Second-order bounds on the C1–C7 π bond order in phenylacetylene

Phenylacetylene, C₈H₆, is the planar ring C(CCH)–CH–CH–CH–CH–CH, numbered 1 to 6 in that order, with C7–C8 on C1. The ring atoms lie on a circle in the yz plane, with z pointing from its centre to C1 and numbers increasing from +z towards +y, and outside bonds are radial. Its bonds, and their symmetric copies, are C1–C2 = 1.41, C2–C3 = 1.40, C3–C4 = 1.40, C1–C7 = 1.43, C7–C8 = 1.21 and C–H = 1.09 Å. Ĥ is the Coulomb Hamiltonian of 8 π electrons (46 more are frozen) in 8 orbitals: π₁² π₂² π₃² π₄² of Hartree–Fock (RHF) in cc-pVDZ, and the 4 virtual π combinations closest to the STO-3G space. Its rounded integrals define a finite-basis problem, not the continuum one. Energies are in Eh, with totals counted from E(RHF) = −306.400 Eh. The Fock levels are π₁ −0.520 (24% on C1), π₂ −0.425 (34% on C7), π₃ −0.343, π₄ −0.317, π₅ 0.192, π₆ 0.232, π₇ 0.373 (28% on C7) and π₈ 0.489 (24% on C1). Percentages are uncertified weights of orbitals on atoms and, below, of vectors in excitations i → a of the RHF determinant (only the largest are listed).

ψ is the lowest of 924 ¹A₁ states (in C₂v), and A is the C1–C7 π bond order, ½(u†v + v†u) summed over spin, for their atomic p_x orbitals u and v. Operators are projected on these states. Atomic orbitals are the valence STO-3G functions, projected on the active orbitals and Löwdin-orthogonalized. Enclose ⟨A⟩ in ψ with a width quadratic in the error of the trial states φ: configuration interaction truncated by excitation rank. A sharp floor under the second level may be used. Bounds are rounded outwards. Widths are taken from the printed bounds; other table entries, intermediate steps and diagnostics use unrounded values.

As exceptions, shares of the width and ratios quoted in the text come from the printed numbers. The bound s on the sine of φ's angle to ψ is rounded up.

The one-electron matrix of A has the rounded eigenvalues −0.5, 0 (×6), 0.5. Filling the unrounded ones from either end with 4 pairs gives A₋ = −1 ≤ A ≤ A₊ = 1. The second ¹A₁ level (22% π₂ → π₅), rounded down, is β = 0.256. A verified Cholesky factorization of Ĥ − β plus a rank-one term proves that only ψ lies below it (this step needs the whole matrix, and is not timed below). Let E and a be the means in φ, r = (Ĥ − E)φ, σ = ‖r‖ and f = (A − a)φ. By Temple and Eckart, the sine of φ's angle to ψ is at most s = σ/√(σ² + (β − E)²).

For x ⊥ φ, subtracting [Ĥ, |x⟩⟨φ| − |φ⟩⟨x|] from A leaves ⟨A⟩ unchanged since ψ is an eigenstate (the hypervirial theorem). In φ, the mean becomes a′ = a − 2⟨r, x⟩ and the spread ρ = ‖f − Kx‖, where K is Ĥ − E projected off φ. Splitting ψ along and across φ then puts ⟨A⟩ between a′ ∓ 2sρ + s²(A∓ − a′ ∓ 2σ‖x‖), and solving Kx ≈ f removes the term linear in s.

CISDTQ5 has E = −0.0889 and σ = 0.01850, so s = 0.01850/√(0.01850² + 0.3449²) ≈ 0.0536. It has a = 0.28304, ‖f‖ = 0.5000 and ⟨r, f⟩ = −1.35×10⁻⁵. On f, K has mean 0.55453 and root mean square 0.59512, so the best multiple is x = (0.55453/0.59512²) f = 1.57 f, with ρ = 0.5000×√(1 − (0.55453/0.59512)²) ≈ 0.18. With x minimizing ρ among m vectors f, Kf, …:
m | ms | ρ | ‖x‖ | a′ | 2sρ | lower | upper
0 | – | 0.500 | 0 | 0.28304 | 0.0536 | 0.22 | 0.34
1 | 2 | 0.182 | 0.783 | 0.28308 | 0.0194 | 0.259 | 0.305
2 | 4 | 0.0883 | 0.956 | 0.28283 | 0.00946 | 0.269 | 0.295
4 | 7 | 0.0248 | 1.04 | 0.28298 | 0.00266 | 0.276 | 0.288
8 | 10 | 0.00192 | 1.06 | 0.28300 | 0.000206 | 0.2789 | 0.2854
16 | 14 | 1.12×10⁻⁵ | 1.06 | 0.28300 | 1.20×10⁻⁶ | 0.2792 | 0.2852

At m = 8 the bounds are 0.28300 − 0.000206 − 0.00287×(1.283 + 0.039) and 0.28300 + 0.000206 + 0.00287×(0.717 + 0.039). The two terms in ρ are then 6.3% of the width, against 89% at m = 0. The last x is 30% π₂ → π₅, 16% π₄ → π₇ and 14% π₄ → π₈, and its largest contributions to a′ − a are 2.3×10⁻⁵ (π₁ π₂ π₃² π₄² → π₅² π₆² π₇ π₈), 1.9×10⁻⁵ (π₂² π₃² π₄² → π₅² π₆² π₇²) and −1.3×10⁻⁵ (π₁² π₂ π₃² π₄ → π₅² π₆² π₇ π₈).

Diagonalization gives 0.282980, from which these errors are counted. Each row uses the first m within 15% of its best width (before clipping to A's range), and the last column divides its width by 0.0111, the distance from RHF's 0.2941 to the uncertified true 0.2830 (A₋ or A₊ marks a bound no better than that):
φ | dimension | σ | s | error of a | of the last a′ | width at m = 0 | m used | lower | upper | relative width
RHF | 1 | 0.266 | 0.720 | 0.011 | 0.0011 | 2.0 | 2 | −0.9 | A₊ | 170
CISD | 87 | 0.0996 | 0.283 | 0.0012 | 0.00029 | 0.73 | 8 | 0.16 | 0.36 | 18
CISDT | 299 | 0.0943 | 0.269 | 0.0011 | 0.00048 | 0.69 | 8 | 0.17 | 0.36 | 17
CISDTQ | 625 | 0.0212 | 0.0614 | 7.9×10⁻⁵ | 1.6×10⁻⁵ | 0.14 | 8 | 0.2777 | 0.2862 | 0.77
CISDTQ5 | 837 | 0.0185 | 0.0536 | 6.1×10⁻⁵ | 1.9×10⁻⁵ | 0.12 | 8 | 0.2789 | 0.2854 | 0.59
CISDTQ56 | 913 | 0.00184 | 0.00535 | 7.0×10⁻⁷ | 7.2×10⁻⁸ | 0.012 | 16 | 0.282943 | 0.283001 | 0.0052

From CISD to CISDTQ56, s falls 53-fold, the plain width 61-fold and the corrected one 3400-fold. The RHF value, 0.2941376, is first excluded by CISDTQ, and CISDTQ56 proves that correlation in this space lowers ⟨A⟩ by 0.011136 to 0.011195. Of the uncertified shift, −0.0111, changes of occupation (chiefly π₂ −0.050, π₃ −0.078, π₄ −0.082, π₅ +0.087 and π₆ +0.078) supply −0.0002. The other −0.0109 is off-diagonal, A_pq times the density matrix, with its largest terms from π₂–π₅ (2×0.170×(−0.00742) ≈ −0.0025), π₄–π₇ (2×0.142×(−0.00657) ≈ −0.0019) and π₁–π₅ (2×0.126×(−0.00675) ≈ −0.0017).